Local energies of the spin-½ XX branched chain with a field along z

Each cell n ∈ ℤ has spins aₙ, bₙ and cₙ of length ½ (ħ = 1), and

H = Σₙ [aˣₙcˣₙ + aʸₙcʸₙ + cˣₙaˣₙ₊₁ + cʸₙaʸₙ₊₁ + aˣₙbˣₙ + aʸₙbʸₙ − 0.5 (aᶻₙ + bᶻₙ + cᶻₙ)].

Bound the ground-state energy per cell, e, by Barta's inequality with Jastrow functions.

Bounds are rounded outwards (lower ones down, upper ones and ⟨H⟩ up), but a fraction's decimal after ≈ is rounded to the nearest. Gaps come from the printed bounds.

Turning every aₙ by π about z leaves no positive off-diagonal element. The ground state is then nonnegative, so for any ψ > 0, e is an average of the local energy Hψ/ψ per cell over configurations, and at least its minimum. A pattern lists the sites in the order a₁, b₁, c₁, a₂, … and repeats.

For ψ = 1 the local energy is −0.75 on ↑↑↑, −1.25 on ↑↑↓, −1.75 on ↓↑↑, −0.25 on ↓↑↓ and −1 on ↑↑↑↑↑↓, and a search of all patterns finds nothing lower than −1.75.

For ψ = Πₙ u^(bᶻₙ + cᶻₙ), lowering aᶻₙ and raising cᶻₙ multiplies ψ by u; lowering cᶻₙ and raising aᶻₙ₊₁, by u⁻¹; lowering aᶻₙ and raising bᶻₙ, by u.

pattern | local energy | at u = 7/6
↑↑↑ | −0.75 | −0.7500
↑↑↓ | −0.25 − u | −1.4167
↑↓↑ | −0.25 − 0.5u | −0.8333
↑↓↓ | 0.25 − 1.5u | −1.5000
↓↑↑ | −0.25 − 1.5u⁻¹ | −1.5357
↑↑↓↑↓↓ | −1.25u | −1.4583

Each piece of the local energy depends on at most three consecutive spins, so a configuration is a path through overlapping words, and the lowest is a cycle. The table shows a few, including the lowest from a search of them all, the pattern ↓↑↑, so e ≥ −43/28 ≈ −1.5357.

For ψ = Πₙ u^(bᶻₙ) v^(cᶻₙ) w^(2 aᶻₙbᶻₙ) t^(2 cᶻₙaᶻₙ₊₁), lowering aᶻₙ and raising cᶻₙ multiplies ψ by v w^(−2bᶻₙ) t^(−2cᶻₙ₋₁ + 2aᶻₙ₊₁); lowering cᶻₙ and raising aᶻₙ₊₁, by v⁻¹ w^(2bᶻₙ₊₁); lowering aᶻₙ and raising bᶻₙ, by u t^(−2cᶻₙ₋₁).

pattern | local energy | at u = 10/7, v = 6/7, w = 5/7, t = 4/5
↑↑↑ | −0.75 | −0.7500
↑↑↓ | −0.25 − 0.5(vw⁻¹ + vw⁻¹t²) | −1.2340
↑↓↑ | −0.25 − 0.5ut⁻¹ | −1.1429
↑↓↓ | 0.25 − 0.5(vw + vwt² + ut) | −0.8235
↓↑↑ | −0.25 − 0.5(u⁻¹t + v⁻¹w + v⁻¹wt²) | −1.2133
↑↑↓↓↑↑ | −0.25 − 0.25(u⁻¹t⁻¹ + v⁻¹wt⁻² + vw⁻¹t⁻²) | −1.2630
↑↓↑↓↑↑ | −0.25 − 0.25(u⁻¹t + ut⁻¹) − 0.5v⁻¹w | −1.2531
↑↓↑↓↓↑ | −0.5v⁻¹w⁻¹ − 0.25ut⁻¹ | −1.2631

With words of five spins, the search finds no cycle below the pattern ↑↓↑↓↓↑, so e ≥ −1061/840 ≈ −1.2631.

A matrix-product state of bond dimension 32 gives e ≤ −1.094. Each row below optimizes one factor for every product of z components of its type, but for the conserved total, whose factor affects only ⟨H⟩ and is tuned for that. Distances count places in the order above. The factors printed above were simplified, so a row of the same type can do better. A gap is the distance to −1.094 as a fraction of |e| ≈ 1.094.

products | factors | e ≥ | gap | some lowest patterns | ⟨H⟩ in ψ | time without ⟨H⟩
one site | 2 | −1.521 | 39% | ↑↓↓, ↓↑↑ | −0.948 | 0.01 s
pairs, distance ≤ 1 | 5 | −1.240 | 13% | ↑↑↓, ↓↑↑, ↑↑↓↓↑↑ | −1.008 | 0.03 s
pairs, distance ≤ 2 | 8 | −1.179 | 7.8% | ↑↓↑, ↑↑↑↓↑↓, ↑↑↓↓↓↑ | −1.036 | 0.04 s
pairs, distance ≤ 3 | 11 | −1.139 | 4.1% | ↑↓↑, ↓↑↑, ↑↑↑↓↑↓ | −1.051 | 0.08 s
pairs, distance ≤ 4 | 14 | −1.136 | 3.8% | ↑↑↑↓↑↓, ↑↑↑↑↓↑↓↑↓, ↑↓↑↓↑↑↓↑↑ | −1.057 | 0.2 s
pairs, distance ≤ 5 | 17 | −1.133 | 3.6% | ↑↓↑, ↑↓↑↓↑↑, ↑↑↑↑↑↓↓↑↓ | −1.061 | 0.6 s
degree ≤ 4, distance ≤ 2 | 11 | −1.179 | 7.8% | ↑↓↑, ↑↑↑↓↑↓, ↑↑↓↓↑↑ | −1.028 | 0.1 s
degree ≤ 4, distance ≤ 3 | 23 | −1.136 | 3.8% | ↑↑↓, ↓↑↑, ↑↑↑↓↑↓ | −1.054 | 0.7 s

So local energies and that state give −1.133 ≤ e ≤ −1.094. The lower bound comes from the optimized factors of the row “pairs, distance ≤ 5”, by a separate certificate that is not printed. For comparison, locally translation-invariant density matrices on nine spins give e ≥ −1.108 (0.8 s), a gap of 0.014, which is 2.8 times narrower than the 0.039 of local energies. Altogether, with those density matrices, −1.108 ≤ e ≤ −1.094.